The Hartree–Fock weight in the 2,2′-bithiophene radical cation, from energy moments

The 2,2′-bithiophene radical cation, C₈H₆S₂⁺, has the SMILES c1csc(-c2cccs2)c1 when neutral, whose order numbers its heavy atoms. It is held planar, with these (y, z) in Å and their images under (y, z) → (−y, −z): C1 (0.81, 2.89), C2 (−0.57, 3.08), S3 (−1.43, 1.64), C4 (0.01, 0.70), C6 (−1.15, −1.55). Hydrogens lie on the outer bisectors, with C–H = 1.09 Å. Ĥ is the Coulomb Hamiltonian of 7 of its 11 valence π electrons (78 electrons in all are frozen) in 8 orbitals: π₃² π₄² π₅² π₆¹ of Hartree–Fock (ROHF) in 6-31G, and the 4 virtual π combinations closest to the STO-3G space. Its rounded integrals define a finite-basis problem, not the continuum one. Energies are in mEh, with totals counted from E(ROHF) = −1100.959 Eh. The spin-averaged Fock levels are π₃ −544 (20% each on C4 and C5), π₄ −536 (24% each on S3 and S9), π₅ −528 (22% each on S3 and S9), π₆ −336 (17% each on C2 and C8), π₇ −43 (18% each on C2 and C8), π₈ 78 (18% each on C2 and C8), π₉ 154 (23% each on C1 and C7) and π₁₀ 204 (19% each on C10 and C6). Percentages are uncertified weights of orbitals on atoms and, below, of vectors in excitations i → a of the ROHF determinant (only the largest are listed).

ψ is the lowest of 1176 ²Bg states (in C₂h), with energy E₀. Bound w = |⟨Φ|ψ⟩|², for the ROHF determinant Φ, from its Lanczos coefficients a_k (diagonal) and b_k, which encode its energy moments, and a sharp floor under the second level. Bounds are rounded outwards. Widths are taken from the printed bounds; other table entries, intermediate steps and diagnostics use unrounded values.

As exceptions, (V/D)², the share of the variance and the share of the slack come from the printed numbers.

The second ²Bg level (86% π₄ → π₆), rounded down, is β = 49. A verified Cholesky factorization of Ĥ − β plus a rank-one term proves that only ψ lies below it (this step needs the whole matrix, and is not timed below). So w is Φ's whole weight below 49. These are the heaviest excitations in ψ, each with the norm V and mean energy D of its part of ĤΦ, and the first-order weight (V/D)² (all uncertified):
excitation | coupling V | energy D | (V/D)² | weight in ψ
π₃ → π₇ | 49 | 389 | 0.016 | 0.014
π₃² → π₇² | 46 | 641 | 0.0051 | 0.0052
π₃ π₆ → π₇ π₈ | 51 | 686 | 0.0055 | 0.0051
π₄ π₆ → π₇ π₉ | 35 | 742 | 0.0022 | 0.0024
π₄ π₅ → π₇ π₈ | 43 | 947 | 0.0021 | 0.0023

Their V² make up 27% of the variance, b₁² = 192.55². With a₁ = 0, Cantelli's inequality gives w ≥ 49²/(49² + 192.55²) ≈ 0.060. Next, a₂ = 844.18, so the Ritz values are 422.09 ∓ √(422.09² + 192.55²) = −41.84 and 886.02. As E₀ is below the first, averaging (Ĥ − 886.02)² in Φ gives w ≤ (192.55² + 886.02²)/927.86² ≈ 0.955 (Gauss). For the other side, the pivots of the Lanczos matrix minus β start from d₁ = −49, with d₂ = 844.18 − 49 + 192.55²/49 = 1551.8. Closing the chain with a* = β + b₂²/d₂ = 49 + 339.46²/1551.8 = 123.3 makes β an eigenvalue, with the levels −92.3, 49 and 1010.7 (Gauss–Radau) and the lowest eigenvector (1, −0.4792, 0.7548). No spectrum with these moments has less weight below β (Chebyshev–Markov–Stieltjes), so w ≥ 1/(1 + 0.4792² + 0.7548²) ≈ 0.555.

Repeating this for 10 steps (6 ms to find a_k and b_k), the lowest levels also enclose E₀ (Lehmann, Ritz). The last column uses the uncertified w = 0.92825:
k | a_k | b_k | d_k | a* | E₀ ≥ | E₀ ≤ | w ≥ | w ≤ | width/(1 − w)
1 | 0 | 193 | −49 | −708 | −756.7 | 0 | 0.060 | 1 | 13
2 | 844 | 339 | 1552 | 123 | −92.3 | −41.8 | 0.555 | 0.955 | 5.6
3 | 1198 | 577 | 1075 | 358 | −57.2 | −46.4 | 0.811 | 0.942 | 1.8
4 | 1291 | 656 | 933 | 510 | −51.3 | −47.7 | 0.883 | 0.935 | 0.72
5 | 1561 | 768 | 1051 | 610 | −49.5 | −48.1 | 0.909 | 0.932 | 0.32
6 | 1515 | 635 | 905 | 494 | −48.85 | −48.39 | 0.9204 | 0.9295 | 0.13
7 | 1644 | 733 | 1150 | 516 | −48.61 | −48.45 | 0.9253 | 0.9287 | 0.047
8 | 1635 | 751 | 1119 | 553 | −48.522 | −48.470 | 0.9271 | 0.9285 | 0.020
9 | 1754 | 792 | 1201 | 571 | −48.494 | −48.476 | 0.92786 | 0.92833 | 0.0066
10 | 1713 | 822 | 1141 | 641 | −48.4850 | −48.4784 | 0.92809 | 0.92829 | 0.0028

At k = 3, 90% of the slack is in the lower bound, whose spectrum puts 0.14 at 49. The true second level has 2.6×10⁻⁶, and the heaviest excited levels have 0.0071 at 191 (57% π₆ → π₈), 0.0058 at 269 (70% π₃ → π₇) and 0.0042 at 683 (4.9% π₃ π₄ → π₇ π₈), uncertified. Lowering β to 0 or −29 would leave w ≥ 0.582 or 0.167. Knowing E₀ = −48.48 would give Eckart's w ≥ 49/97.48 ≈ 0.502, and Gordon's w ≤ 1/(1 + (48.48/192.55)²) ≈ 0.941, and then [0.877, 0.933] at k = 2, [0.914, 0.930] at k = 3 and [0.9232, 0.9288] at k = 4.